N-representability conditions beyond T1 and T2: one N=N bond and two lone pairs of trans-diazene with its N2–N3 bond stretched to 1.90 Å

trans-diazene (H₂N₂, SMILES [H]/N=N/[H], with its heavy atoms numbered from the left), with its N2–N3 bond stretched from 1.23 to 1.90 Å. We keep 8 electrons in 6 atom-centred combinations of RHF/cc-pVDZ orbitals, and freeze the other 8. They are 1 = sp(N2), 2 = sp(N3), 3 = p(N2→N3), 4 = p(N3→N2), 5 = pz(N2), 6 = pz(N3).

H = Σ h_pq E_pq + ½ Σ (pq|rs)(E_pq E_rs − δ_qr E_ps), where E_pq = a_p†a_q + b_p†b_q, and a and b annihilate up and down electrons. Our bounds are for this finite model, defined by these rounded integrals, with h_pq = h_qp, (pq|rs) = (qp|rs) = (rs|pq) and all others zero. Repulsion integrals under 2 were replaced by their mean field. All energies are in millihartree.
h11 = −3642, h22 = −3642, h33 = −3589, h44 = −3589, h55 = −3334, h66 = −3334, h12 = 20, h13 = −255, h14 = −26, h23 = −26, h24 = −255, h34 = −98, h56 = 51
(11|11) = 786, (11|22) = 233, (11|33) = 645, (11|44) = 290, (11|55) = 637, (11|66) = 252, (22|22) = 786, (22|33) = 290, (22|44) = 645, (22|55) = 252, (22|66) = 637, (33|33) = 762, (33|44) = 366, (33|55) = 636, (33|66) = 304, (44|44) = 762, (44|55) = 304, (44|66) = 636, (55|55) = 675, (55|66) = 268, (66|66) = 675
(13|13) = 87, (14|14) = 2, (15|15) = 98, (23|23) = 2, (24|24) = 87, (26|26) = 98, (34|34) = 9, (35|35) = 43, (46|46) = 43, (56|56) = 4
(11|13) = −13, (11|14) = 7, (11|23) = −17, (11|24) = 29, (11|34) = −18, (11|56) = −19, (22|13) = 29, (22|14) = −17, (22|23) = 7, (22|24) = −13, (22|34) = −18, (22|56) = −19, (33|12) = −4, (33|13) = 49, (33|14) = 4, (33|23) = −15, (33|24) = 47, (33|34) = −9, (33|56) = −15, (44|12) = −4, (44|13) = 47, (44|14) = −15, (44|23) = 4, (44|24) = 49, (44|34) = −9, (44|56) = −15, (55|12) = −2, (55|13) = 14, (55|14) = 4, (55|23) = −13, (55|24) = 34, (55|34) = −12, (55|56) = −18, (66|12) = −2, (66|13) = 34, (66|14) = −13, (66|23) = 4, (66|24) = 14, (66|34) = −12, (66|56) = −18
(12|13) = −5, (12|24) = −5, (13|14) = −7, (13|24) = 7, (13|34) = 7, (13|56) = 2, (15|16) = −5, (15|26) = 6, (15|35) = 22, (15|36) = 3, (15|46) = 6, (16|46) = −2, (23|24) = −7, (24|34) = 7, (24|56) = 2, (25|26) = −5, (25|35) = −2, (26|35) = 6, (26|45) = 3, (26|46) = 22, (34|56) = 4, (35|46) = 7

We want a narrow window on the energy E of the lowest singlet. What should we reach for if even the three-index conditions T1 and T2 aren't enough? The variational 2-RDM (two-electron reduced density matrix) lower bound, or bootstrap, is a semidefinite program. Its unknowns are the one- and two-body moments (expectation values), and it minimizes ⟨H⟩ under conditions that the true state meets. The moments that it finds, the minimizer, need not be those of any state. They can be taken real, and averaged over spin rotations and the changes of orbitals' signs that leave H unchanged. We start with the sum rules ⟨N⟩ = 8, ⟨E_pq N⟩ = 8⟨E_pq⟩ and ⟨S²⟩ = 0, and with ⟨O†O⟩ ≥ 0 for every O that removes two electrons (the P condition), adds two (Q) or moves one (G). Once we have added the three-index conditions, we set a target for the gap. At each step we try several further conditions, and keep the cheapest that meets the target, or else the cheapest that gains at least two thirds as much as the best.

For orbital 1, say, α1 = a1†a1, β1 = b1†b1, α1′ = 1 − α1, S1 is its spin, and s1 projects on single occupation. A configuration lists the number of electrons in each orbital. The upper bound comes from a trial state, here the lowest singlet eigenvector, at −16796.593. Its main configurations, with their weights rounded down, are 221111 63.5%, 222011 10.4%, 220211 10.4%, 221120 3.4%, 221102 3.4%, 220220 3.3%. Numbers are computed in floating point unless they are called proved. Proved bounds are rounded outwards. Unproved energies and gains can be off by 1 in their last digit, as we round them so that they add up. Working uses the printed numbers, an expectation value given without working uses the unrounded moments, and a 0 may be a small number rounded.

P, Q and G give −16807.670, which leaves a gap of 11.077. We show a few of the moments, rounded, in units of 10⁻⁴. We mostly pick ones that differ a lot from the trial state's, or that a test below depends on.
moment | meaning | trial state | minimizer
S3·S5 | spin correlation of p(N2→N3) and pz(N2) | 957 | 765
S3·S6 | spin correlation of p(N2→N3) and pz(N3) | −1212 | −879
S4·S5 | spin correlation of p(N3→N2) and pz(N2) | −1212 | −879
E31 | an electron from sp(N2) to p(N2→N3) | 434 | 462
E65 | an electron from pz(N2) to pz(N3) | 6203 | 6467
E34E65 | electrons from p(N3→N2) to p(N2→N3) and from pz(N2) to pz(N3) | 8172 | 9164
E43E65 | electrons from p(N2→N3) to p(N3→N2) and from pz(N2) to pz(N3) | 3651 | 2435
Against the trial state, the minimizer changes the terms of H that move no electrons by −1.30. Among the others, it saves most on moving an electron from pz(N2) to pz(N3) (−3.33), then an electron from sp(N2) to p(N2→N3) (−1.08), then an electron from sp(N3) to p(N3→N2) (−1.08).

Erdahl's T1 condition is ⟨O†O + OO†⟩ ≥ 0 for any sum O of products of three annihilators. The three-body terms cancel. T2 is like T1, but for products of a creator followed by two annihilators. The negative eigenvalues of the whole T1 matrix, over spin orbitals, add up to −1523 in those units, with most weight on products of the orbitals 366 (14%), 455 (14%), 355 (6%) and 466 (6%). Those of T2 add up to −11145, led by 5†36 (7%), 6†45 (7%), 5†46 (3%) and 6†35 (3%).

To find the numbered tests, we scan thousands of simple inequalities at the minimizer, and pick a few that it breaks, favouring short ones with a large estimated gain.

(1) This tests the amplitude for moving two electrons from p(N3→N2) and pz(N2) to p(N2→N3) and pz(N3) with the T2 operators u = b5†a3a6, v = b6†a3a5 and w = b6†a4a6, writing (u,v) for ⟨u†v + vu†⟩.
(u,u) = ⟨α3β5′α6 + α3′β5α6′⟩ = ⟨β5 − α3β5 + α3α6 − β5α6⟩ = 5035 − 2067 + 2462 − 4228 = 1202
(v,v) = ⟨α3α5β6′ + α3′α5′β6⟩ = ⟨β6 + α3α5 − α3β6 − α5β6⟩ = 5035 + 2577 − 3048 − 4228 = 336
(w,w) = ⟨α4α6β6′ + α4′α6′β6⟩ = ⟨β6 + α4α6 − α4β6 − α6β6⟩ = 5035 + 2577 − 2067 − 816 = 4729
(u,v) = ⟨−a6†b6†b5a5⟩ = −531
(u,w) = ⟨−a3†b6†b5a4⟩ = −2443
(v,w) = ⟨a4†a6†a5a3⟩ = 597
For O = 5u + 3v + 2w, (O,O) = 25(1202) + 9(336) + 4(4729) + 30(−531) + 20(−2443) + 12(597) = −5636, which is impossible. The trial state gives 1535.

T2′ extends T2 by letting each of its two squares add its own single annihilators, on any of the same orbitals, to O.
Adding all of T1, which costs 2695, leaves 7.080. Adding all of T2′ as well, which costs 30201, leaves 1.866.

Step 1. Together they give −16798.459, which leaves a gap of 1.866. We set a target of 0.2.
moment | meaning | trial state | minimizer
s5 | pz(N2) singly occupied | 8534 | 8480
s6 | pz(N3) singly occupied | 8534 | 8480
S5·S6 | spin correlation of pz(N2) and pz(N3) | −6143 | −6076
E65 | an electron from pz(N2) to pz(N3) | 6203 | 6306
E43E65 | electrons from p(N2→N3) to p(N3→N2) and from pz(N2) to pz(N3) | 3651 | 3282
Against the trial state, the minimizer changes the terms of H that move no electrons by −1.69. Among the others, it saves most on moving an electron from pz(N2) to pz(N3) (−1.30).

We can ask that a few orbitals have a positive reduced density matrix, with only the electron numbers and spins that the other orbitals can complete. Its higher moments are new unknowns, shared with any other condition on those orbitals.
A condition's cost is its number of Lagrange multipliers: one for an equation or inequality, and r(r + 1)/2 for each spin block with r rows, which makes 2034 for P, Q and G. Its least eigenvalue is that of its matrix at the current minimizer, in the moments' units, with a row for each distinct product of operators. Its gain is the rise in the bound when we add it and solve again. A density matrix has a row for each allowed state. Higher moments are chosen to make the least eigenvalue as large as possible, even where kept conditions share them.
To search for good orbitals for a type and size of condition, we find its least eigenvalue on up to 20 sets, and try those where it is lowest.
condition | cost | least eigenvalue | gain
density matrix of {4,5,6} | 91 | −0.44 | 0.025
density matrix of {1,3,5,6} | 507 | −0.74 | 0.318
density matrix of {2,4,5,6} | 507 | −0.74 | 0.318
density matrix of {3,4,5,6} | 507 | −1.7 | 0.585
density matrices of all triples | 1820 | −0.64 | 0.095
We keep the density matrix of {3,4,5,6}, and the gap falls to 1.281.

Step 2.
moment | meaning | trial state | minimizer
s5 | pz(N2) singly occupied | 8534 | 8486
s6 | pz(N3) singly occupied | 8534 | 8486
S5·S6 | spin correlation of pz(N2) and pz(N3) | −6143 | −6094
E31 | an electron from sp(N2) to p(N2→N3) | 434 | 458
E65 | an electron from pz(N2) to pz(N3) | 6203 | 6275

The Brillouin conditions are ⟨[H, E_pq]⟩ = 0, which holds in any eigenstate.
condition | cost | least eigenvalue | gain
Brillouin conditions | 15 | – | 0.004
density matrix of {1,2,3} | 91 | 0.02 | 0.000
density matrix of {1,3,5,6} | 507 | −0.24 | 0.276
density matrix of {2,3,4,6} | 507 | −0.19 | 0.431
density matrix of {2,4,5,6} | 507 | −0.24 | 0.276
We keep the density matrix of {2,3,4,6}, and the gap falls to 0.850.

Step 3.
moment | meaning | trial state | minimizer
S3·S5 | spin correlation of p(N2→N3) and pz(N2) | 957 | 934
S3·S6 | spin correlation of p(N2→N3) and pz(N3) | −1212 | −1188
S4·S6 | spin correlation of p(N3→N2) and pz(N3) | 957 | 934
E41 | an electron from sp(N2) to p(N3→N2) | −57 | −31
E65 | an electron from pz(N2) to pz(N3) | 6203 | 6265

condition | cost | least eigenvalue | gain
density matrix of {1,2,4} | 91 | 0.01 | 0.000
density matrix of {1,3,4,5} | 507 | −0.13 | 0.193
density matrix of {1,3,5,6} | 507 | −0.21 | 0.171
density matrix of {2,4,5,6} | 507 | −0.17 | 0.121
We keep the density matrix of {1,3,4,5}, and the gap falls to 0.657.

Step 4.
moment | meaning | trial state | minimizer
S3·S5 | spin correlation of p(N2→N3) and pz(N2) | 957 | 932
S3·S6 | spin correlation of p(N2→N3) and pz(N3) | −1212 | −1185
S4·S5 | spin correlation of p(N3→N2) and pz(N2) | −1212 | −1185
E31 | an electron from sp(N2) to p(N2→N3) | 434 | 440
E65 | an electron from pz(N2) to pz(N3) | 6203 | 6263
Against the trial state, the minimizer changes the terms of H that move no electrons by +0.66. Among the others, it saves most on moving an electron from pz(N2) to pz(N3) (−0.74), then an electron from sp(N2) to p(N2→N3) (−0.29), then an electron from sp(N3) to p(N3→N2) (−0.29).

condition | cost | least eigenvalue | gain
density matrix of {1,2,3} | 91 | 0.07 | 0.000
density matrix of {1,3,5,6} | 507 | −0.17 | 0.117
density matrix of {2,3,5,6} | 507 | −0.07 | 0.075
density matrix of {2,4,5,6} | 507 | −0.17 | 0.117
We keep the density matrix of {1,3,5,6}, and the gap falls to 0.540.

We stop here, at our limit of four steps.

These four additions cost 2028, and fall short of the target. Leaving out each addition in turn would lose 0.649, 0.189, 0.139 and 0.117. With our additions but without T2′, the gap would be 1.433.

For the conditions that we kept, the Lagrange multipliers write H as a constant plus terms with nonnegative expectation values (a sum-of-squares certificate, too long to print). Rounding them and the trial state, checking in exact arithmetic and rounding the result outwards proves −16797.133 ≤ E ≤ −16796.593.
Evaluating the certificate in the trial state shows where the remaining gap is, rounded so as to add up: 0.014 in Q, 0.237 in all of T2′, 0.066 in the density matrix of {3,4,5,6}, 0.077 in the density matrix of {2,3,4,6}, 0.044 in the density matrix of {1,3,4,5} and 0.102 in the density matrix of {1,3,5,6}. The other conditions have under 0.001 each.